Anticommuting sets for the XYZ model on a triangle with a tail

Each site has a spin ½ with Pauli matrices X, Y, Z, and a string is a product of these. Enclose the lowest eigenvalue E₀ of
  (a) H = −3X₁X₂ − X₁X₃ − X₂X₃ − 3X₃X₄ − Y₁Y₂ − Y₁Y₃ − Y₂Y₃ − 2Y₃Y₄ + Z₁Z₂ + Z₁Z₃ + Z₂Z₃ + Z₃Z₄
  (b) H = X₁X₂ + X₁X₃ + X₂X₃ + X₃X₄ + Y₁Y₂ + Y₁Y₃ + Y₂Y₃ + Y₃Y₄ + 2Z₁Z₂ + 2Z₁Z₃ + 2Z₂Z₃ + 2Z₃Z₄

Bounds are rounded outwards (lower ones down, upper ones up). Percentages come from the rounded numbers as printed.

(a) Giving each term its own lowest eigenvalue, E₀ ≥ −17. These terms anticommute:
  X₁X₂ with Y₁Y₃, Y₂Y₃, Z₁Z₃, Z₂Z₃
  X₁X₃ with Y₁Y₂, Y₂Y₃, Y₃Y₄, Z₁Z₂, Z₂Z₃, Z₃Z₄
  X₂X₃ with Y₁Y₂, Y₁Y₃, Y₃Y₄, Z₁Z₂, Z₁Z₃, Z₃Z₄
  X₃X₄ with Y₁Y₃, Y₂Y₃, Z₁Z₃, Z₂Z₃
  Y₁Y₂ with Z₁Z₃, Z₂Z₃
  Y₁Y₃ with Z₁Z₂, Z₂Z₃, Z₃Z₄
  Y₂Y₃ with Z₁Z₂, Z₁Z₃, Z₃Z₄
  Y₃Y₄ with Z₁Z₃, Z₂Z₃
A sum Σ aP of mutually anticommuting strings squares to Σ a², so it is at least −√(Σ a²). Splitting the terms into such groups,
  −3X₁X₂ + Z₁Z₃ − Y₂Y₃ ≥ −√(9 + 1 + 1) = −√11
  −X₁X₃ + Z₃Z₄ ≥ −√(1 + 1) = −√2
  −X₂X₃ − 2Y₃Y₄ ≥ −√(1 + 4) = −√5
  Z₂Z₃ − Y₁Y₃ − 3X₃X₄ ≥ −√(1 + 1 + 9) = −√11
  Z₁Z₂ − Y₁Y₂ ≥ −2 (term by term)
and E₀ ≥ −2 − √2 − √5 − 2√11 ≥ −12.2836.

Putting a = ⟨P⟩ gives Σ⟨P⟩² ≤ 1 on any such set. These inequalities can be added with weights, even where the sets overlap. The weighted sets
  2 × {X₂X₃, Y₁Y₂, Z₁Z₃}
  6 × {X₁X₂, Y₁Y₃, Z₂Z₃}
  2 × {X₂X₃, Y₁Y₃, Z₁Z₂}
  6 × {X₃X₄, Y₂Y₃, Z₁Z₃}
  2 × {X₁X₃, Y₂Y₃, Z₃Z₄}
  3 × {X₁X₃, Y₃Y₄, Z₂Z₃}
  1 × {X₂X₃, Y₃Y₄, Z₁Z₃}
add up to 6⟨X₁X₂⟩² + 5⟨X₁X₃⟩² + 5⟨X₂X₃⟩² + 6⟨X₃X₄⟩² + 2⟨Y₁Y₂⟩² + 8⟨Y₁Y₃⟩² + 8⟨Y₂Y₃⟩² + 4⟨Y₃Y₄⟩² + 2⟨Z₁Z₂⟩² + 9⟨Z₁Z₃⟩² + 9⟨Z₂Z₃⟩² + 2⟨Z₃Z₄⟩² ≤ 22. By Cauchy–Schwarz, with each squared coupling divided by its coefficient in that sum,
  ⟨H⟩² ≤ 22·(9/6 + 1/5 + 1/5 + 9/6 + 1/2 + 1/8 + 1/8 + 4/4 + 1/2 + 1/9 + 1/9 + 1/2) = 12617/90,
so E₀ ≥ −11.8402.

For an upper bound, start from the state with X₁X₂ = Y₁Y₂ = X₃X₄ = Y₃Y₄ = 1. With c = cos θ and s = sin θ, U = exp(iθG/2) has U†PU = cP + i·sPG if P anticommutes with G. Apply U in turn for
  G = X₂Z₃Y₄, c₁ = 12/13, s₁ = 5/13
  G = Y₁Z₃X₄, c₂ = 24/25, s₂ = −7/25
Only products of the fixed strings have nonzero means in the starting state, so ⟨X₁X₂⟩ = ⟨X₃X₄⟩ = c₂ = 24/25, ⟨X₁X₃⟩ = s₁ = 5/13, ⟨X₂X₃⟩ = s₁c₂ = 24/65, ⟨Y₁Y₂⟩ = ⟨Y₃Y₄⟩ = c₁ = 12/13, ⟨Y₁Y₃⟩ = −s₂ = 7/25, ⟨Y₂Y₃⟩ = −c₁s₂ = 84/325, ⟨Z₁Z₂⟩ = ⟨Z₃Z₄⟩ = −c₁c₂ = −288/325, ⟨Z₁Z₃⟩ = s₁s₂ = −7/65, ⟨Z₂Z₃⟩ = 0. This gives ⟨H⟩ = −3·(24/25) − 5/13 − 24/65 − 3·(24/25) − 12/13 − 7/25 − 84/325 − 2·(12/13) − 288/325 − 7/65 − 288/325 = −3803/325 ≤ −11.7015.

Hence −11.8402 ≤ E₀ ≤ −11.7015, a gap of 1.2% of the trial energy's depth below the spectrum's mean (at 0). Numerically (uncertified) E₀ ≈ −11.7178, so the lower bound has 88% of the slack. In the numerical ground state the sets have Σ⟨P⟩² ≈ 1.00, 1.00, 1.00, 1.00, 1.00, 1.00, 1.00. Equality in the bound would need, among other things, ⟨Z₁Z₃⟩ ≈ −0.21, ⟨Z₂Z₃⟩ ≈ −0.21 and ⟨Z₁Z₂⟩ ≈ −0.93, where that state has −0.06, −0.06 and −0.87.

(b) Term by term, E₀ ≥ −16. Grouping the terms,
  X₁X₃ + 2Z₂Z₃ + Y₃Y₄ ≥ −√(1 + 4 + 1) = −√6
  X₂X₃ + Y₁Y₃ + 2Z₃Z₄ ≥ −√(1 + 1 + 4) = −√6
  2Z₁Z₃ + Y₂Y₃ + X₃X₄ ≥ −√(4 + 1 + 1) = −√6
  X₁X₂ + 2Z₁Z₂ + Y₁Y₂ ≥ −4 (term by term)
and E₀ ≥ −4 − 3√6 ≥ −11.3485.

The weighted sets
  2 × {X₂X₃, Y₁Y₂, Z₁Z₃}
  2 × {X₁X₂, Y₁Y₃, Z₂Z₃}
  3 × {X₂X₃, Y₁Y₃, Z₁Z₂}
  2 × {X₃X₄, Y₂Y₃, Z₁Z₃}
  3 × {X₁X₃, Y₂Y₃, Z₃Z₄}
  2 × {X₁X₃, Y₃Y₄, Z₂Z₃}
add up to 2⟨X₁X₂⟩² + 5⟨X₁X₃⟩² + 5⟨X₂X₃⟩² + 2⟨X₃X₄⟩² + 2⟨Y₁Y₂⟩² + 5⟨Y₁Y₃⟩² + 5⟨Y₂Y₃⟩² + 2⟨Y₃Y₄⟩² + 3⟨Z₁Z₂⟩² + 4⟨Z₁Z₃⟩² + 4⟨Z₂Z₃⟩² + 3⟨Z₃Z₄⟩² ≤ 14. By Cauchy–Schwarz,
  ⟨H⟩² ≤ 14·(1/2 + 1/5 + 1/5 + 1/2 + 1/2 + 1/5 + 1/5 + 1/2 + 4/3 + 4/4 + 4/4 + 4/3) = 1568/15,
so E₀ ≥ −28√30/15 ≥ −10.2242.

For an upper bound, take these blocks side by side (unnormalized, with Z = 1 on ↑):
  |↑↓⟩ − |↓↑⟩ on sites 1 and 2, with ⟨X₁⟩ = ⟨Y₁⟩ = ⟨Z₁⟩ = ⟨X₂⟩ = ⟨Y₂⟩ = ⟨Z₂⟩ = 0, ⟨X₁X₂⟩ = ⟨Y₁Y₂⟩ = ⟨Z₁Z₂⟩ = −1
  |↑↓⟩ − |↓↑⟩ on sites 3 and 4, with ⟨X₃⟩ = ⟨Y₃⟩ = ⟨Z₃⟩ = 0, ⟨X₃X₄⟩ = ⟨Y₃Y₄⟩ = ⟨Z₃Z₄⟩ = −1
A term's mean is the product of its parts' means in the blocks. This gives ⟨H⟩ = −1 − 1 − 1 − 1 + 2·(−1) + 2·(−1) = −8.

Hence −10.2242 ≤ E₀ ≤ −8, a gap of 28% of the trial energy's depth below the spectrum's mean (at 0). Numerically E₀ ≈ −8.0000, so the lower bound has all of the slack. In the ground state the sets have Σ⟨P⟩² ≈ 1.00, 1.00, 1.00, 1.00, 1.00, 1.00. Equality in the bound would need, among other things, ⟨Z₁Z₃⟩ ≈ −0.68, ⟨Z₂Z₃⟩ ≈ −0.68 and ⟨X₁X₃⟩ ≈ −0.27, where that state has 0.00, 0.00 and 0.00.